First stop band for sound in a laminate of four layers

Longitudinal waves cross an infinite laminate of period 1, obeying −(p u′)′ = λ w u with λ = (2πν)². Its layers have thicknesses d = 0.4, 0.2, 0.1 and 0.3, moduli p = 5, 10, 20 and 20, and densities w = 1.5, 2, 8 and 2. Bound the frequencies ν₁ and ν₂ at the edges of the first gap.

Bounds are rounded outwards (lower ones down, upper ones up). Percentages come from the printed numbers, and those after “at least” are rounded down.

The edges are the two lowest antiperiodic eigenvalues λⱼ = 1/xⱼ, and by Hadamard's theorem the period's transfer matrix has (2 + tr T)/4 = Π(1 − λxⱼ). A layer with r = d/p, m = wd and φ² = λrm multiplies (u, pu′) by [[cos φ, r sin φ/φ], [−λm sin φ/φ, cos φ]]. The running product T is a power series with exact rational coefficients, shown here cut short and rounded:

through layer | r | m | T₁₁ | T₁₂ | T₂₁ | T₂₂
1 | 0.08 | 0.6 | 1 − 0.024λ + 0.000096λ² | 0.08 − 0.00064λ | −0.6λ + 0.0048λ² | 1 − 0.024λ + 0.000096λ²
2 | 0.02 | 0.4 | 1 − 0.04λ + 0.00030667λ² | 0.1 − 0.0014667λ | −λ + 0.017333λ² | 1 − 0.06λ + 0.00049333λ²
3 | 0.005 | 0.8 | 1 − 0.047λ + 0.00047733λ² | 0.105 − 0.00197λ | −1.8λ + 0.051867λ² | 1 − 0.142λ + 0.0018407λ²
4 | 0.015 | 0.6 | 1 − 0.0785λ + 0.0015107λ² | 0.12 − 0.004595λ | −2.4λ + 0.089067λ² | 1 − 0.2095λ + 0.0037595λ²

The full, unrounded product has
(2 + tr T)/4 ≈ 1 − 0.072 λ + 0.001317563 λ² − 9.592679×10⁻⁶ λ³ + 3.744718×10⁻⁸ λ⁴ − 9.089524×10⁻¹¹ λ⁵ + …

The xⱼ are the Green's operator's eigenvalues, all positive, and Newton's identities give its traces sₙ = Σ xⱼⁿ:
s₁ = Σr Σm/4 = 0.12×2.4/4 = 0.072
s₂ ≈ 0.072 s₁ − 0.001317563 × 2 ≈ 0.002548874
s₃ ≈ 0.072 s₂ − 0.001317563 s₁ + 9.592679×10⁻⁶ × 3 ≈ 0.0001174324
s₄ ≈ 0.072 s₃ − 0.001317563 s₂ + 9.592679×10⁻⁶ s₁ − 3.744718×10⁻⁸ × 4 ≈ 5.637715×10⁻⁶
s₅ ≈ 0.072 s₄ − 0.001317563 s₃ + 9.592679×10⁻⁶ s₂ − 3.744718×10⁻⁸ s₁ + 9.089524×10⁻¹¹ × 5 ≈ 2.733997×10⁻⁷

Since x₁ ≤ s₁, ν₁ ≥ 0.593 (Lyapunov, Krein). The ratio sₙ/sₙ₋₁ bounds x₁ from below, being a weighted mean of the xⱼ. Likewise the roots of (s₃ − xs₂)(s₅ − xs₄) = (s₄ − xs₃)² are Ritz values, and bound x₁ and x₂ from below. From these s₂ to s₅, x² − 0.0600752x + 0.000555956 ≈ 0, so x₁ ≥ 0.048646 and x₂ ≥ 0.0114. Each leaves less of s₅ for the other: x₁⁵ + x₂⁵ ≤ s₅, with x₂ ≤ x₁, gives x₁ ≤ 0.048675 and x₂ ≤ 0.0158. The exact traces confirm all four. Without rounding, in terms of ν = 1/(2π√x), and ending at other traces, against a true gap of about 0.68275 (uncertified, from the roots of 2 + tr T):

last trace | ν₁ | ν₂ | share of the gap proved
1 | ≥ 0.593 | ≥ 0.838 | none
2 | [0.708, 0.846] | ≥ 0.842 | none
3 | [0.719, 0.742] | ≥ 0.968 | 33.1%
4 | [0.7210, 0.7242] | [1.09, 2.04] | 53.6%
5 | [0.72139, 0.72160] | [1.26, 1.49] | 78.9%
6 | [0.721430, 0.721442] | [1.364, 1.420] | 94.1%
7 | [0.7214326, 0.7214333] | [1.395, 1.408] | 98.7%
8 | [0.7214327, 0.7214329] | [1.4023, 1.4048] | 99.7%
9 | [0.7214328, 0.7214329] | [1.40381, 1.40430] | 99.9%

Nine traces take 32 ms and forbid 0.7214329 < ν < 1.40381, a band 64% as wide as its central frequency. By their upper bounds, the two edges supply at least 67% and 17% of s₁, and 98% and 1.8% of s₃. The travel time is Σ√(rm) ≈ 0.219 + 0.0894 + 0.0632 + 0.0949, so Bragg's condition gives ν ≈ 1.07, inside the gap.